60 + 12 unequal charges on the sphere S² with the Riesz repulsion 1/r²

72 classical particles lie on the unit sphere in ℝ³: 60 of kind A with charge q = 1 and 12 of kind B with charge q = 2. A pair at chord distance r has the energy qq′ times 1/r². Enclose the lowest total energy E₀.

Bounds are rounded outwards (lower ones down, upper ones up). Unless stated otherwise, gaps come from the printed bounds.

With t = x·y = 1 − r²/2, two unit charges have f(t) = 1/(2 − 2t). The zonal polynomials of S² are P₁ = t, P₂ = (3t² − 1)/2, P₃ = (5t³ − 3t)/2, P₄ = (35t⁴ − 30t² + 3)/8, … By the addition theorem, Σ_ij z_i z_j P_k(t_ij) ≥ 0 for any weights z.

First take z = q. Then any h = Σ c_k P_k ≤ f with c₁, c₂, … ≥ 0 gives E₀ ≥ [7056c₀ − 108h(1)]/2, as Σq = 84 and Σq² = 108. That is the Delsarte–Yudin problem for M = 196/3 ≈ 65.333 equal particles. If their low multipoles vanished, a particle's partners would have Σ t^j = M⟨t^j⟩ − 1, with the uniform average ⟨t^j⟩, that is −1, 20.7778, −1, 12.0667, −1, 8.3333, … The best h of degree m touches f at the nodes t of their Gauss or Radau rule, with weights w, and proves 54 Σ w f. The table skips some m, and uses the unrounded t and w.
m | t (w) | f(t) | lower bound
1 | −0.016 (64.33) | 0.4923 | 1710
2 | −1 (16.07), 0.312 (48.26) | 0.2500, 0.7270 | 2111
3 | −0.584 (32.12), 0.552 (32.21) | 0.3156, 1.116 | 2487
4 | −1 (7.13), −0.302 (32.91), 0.662 (24.29) | 0.2500, 0.3840, 1.478 | 2717
5 | −0.779 (17.81), −0.018 (28.51), 0.744 (18.01) | 0.2811, 0.4910, 1.952 | 2924
14 | −1 (0.58), −0.928 (4.2), …, 0.309 (12.05), 0.647 (9.73), 0.890 (5.93) | 0.2500, 0.2593, …, 0.7236, 1.416, 4.536 | 3386.1

A single h touches f at the same t for all pairs, whatever their charges. Instead give pairs of the kinds a and b their own h_ab = c_ab + Σ G_k[a, b] P_k ≤ f. If the matrices G_k are positive semidefinite, each multipole term T_k = ½ Σ_ij q_i q_j G_k[a_i, a_j] P_k(t_ij) is nonnegative, and E is a constant plus Σ_pairs qq′(f − h_ab) + Σ T_k. A certificate of degree 4, checked in interval arithmetic, is
h_AA = 0.829 + 1.23 P₁ + 1.01 P₂ + 0.69 P₃ + 0.33 P₄
h_AB = 0.828 + 1.19 P₁ + 0.96 P₂ + 0.63 P₃ + 0.28 P₄
h_BB = 0.82 + 1.16 P₁ + 0.92 P₂ + 0.58 P₃ + 0.24 P₄
The G_k pass an exact positivity test, with determinants 0.011, 0.0076, 0.0033, 0.00080. The constant is qq′c_ab for each pair, less ½q² Σ_k G_k[a, a] for each particle:
E₀ ≥ 1770 × 0.829 + 1440 × 0.828 + 264 × 0.82 − 30 × 3.26 − 24 × 2.9 = 2708.73.

Semidefinite programs give the best certificates. The middle columns are the dual optimum's nearest shell with at least 0.05 partners, as t (partners), and are uncertified.
degree | A around A | A around B | B around B | lower bound | seconds
1 | −0.009 (59) | −0.021 (60) | −0.033 (11) | 1710 | 0.07
2 | 0.321 (43.89) | 0.305 (45.97) | 0.289 (7.76) | 2112 | 0.1
4 | 0.673 (23.09) | 0.652 (20.5) | 0.631 (5.35) | 2719 | 0.2
9 | 0.88 (8.19) | 0.852 (5.22) | 0.821 (3.26) | 3324 | 0.4
15 | 0.91 (4.39) | 0.879 (7.06) | 0.582 (2.29) | 3421.54 | 0.7
24 | 0.911 (4.3) | 0.882 (6.82) | 0.596 (1.52) | 3423.79 | 1.4

The best of 800 numerical descents (point group C1) has its nearest pairs in these ranges (up to four in a row).
pairs | t (partners) | energy of all such pairs
A around A | 0.92 to −1 (59) | 1824.37
A around B | 0.9 to 0.82 (5.92), 0.76 to −1 (54.08) | 1409.63
B around B | 0.85 to 0.81 (0.83), 0.67 (0.17), 0.6 to 0.54 (1.33), 0.4 to 0.17 (2.5) | 195.74
So 3423.79 ≤ E₀ ≤ 3429.74. Relative to the upper bound, the gap is 1.3% with a single h of degree 14, and with matrices 50% at degree 1, 38% at 2, 21% at 4, 3.1% at 9, 0.24% at 15 and 0.17% at 24.

From unrounded values, the last gap comes from f − h on AA pairs (33%), f − h on AB pairs (14%), T₁₅ (7%), f − h on BB pairs (6%) and other terms, each no larger (40% in all). In the degree-24 certificate, the top eigenvectors of G₁, G₂, …, times the charges, weight a B 1.82, 1.75, 1.67, 1.58, 1.48, 1.37, 1.25, 1.11 times as much as an A, against the charge ratio 2.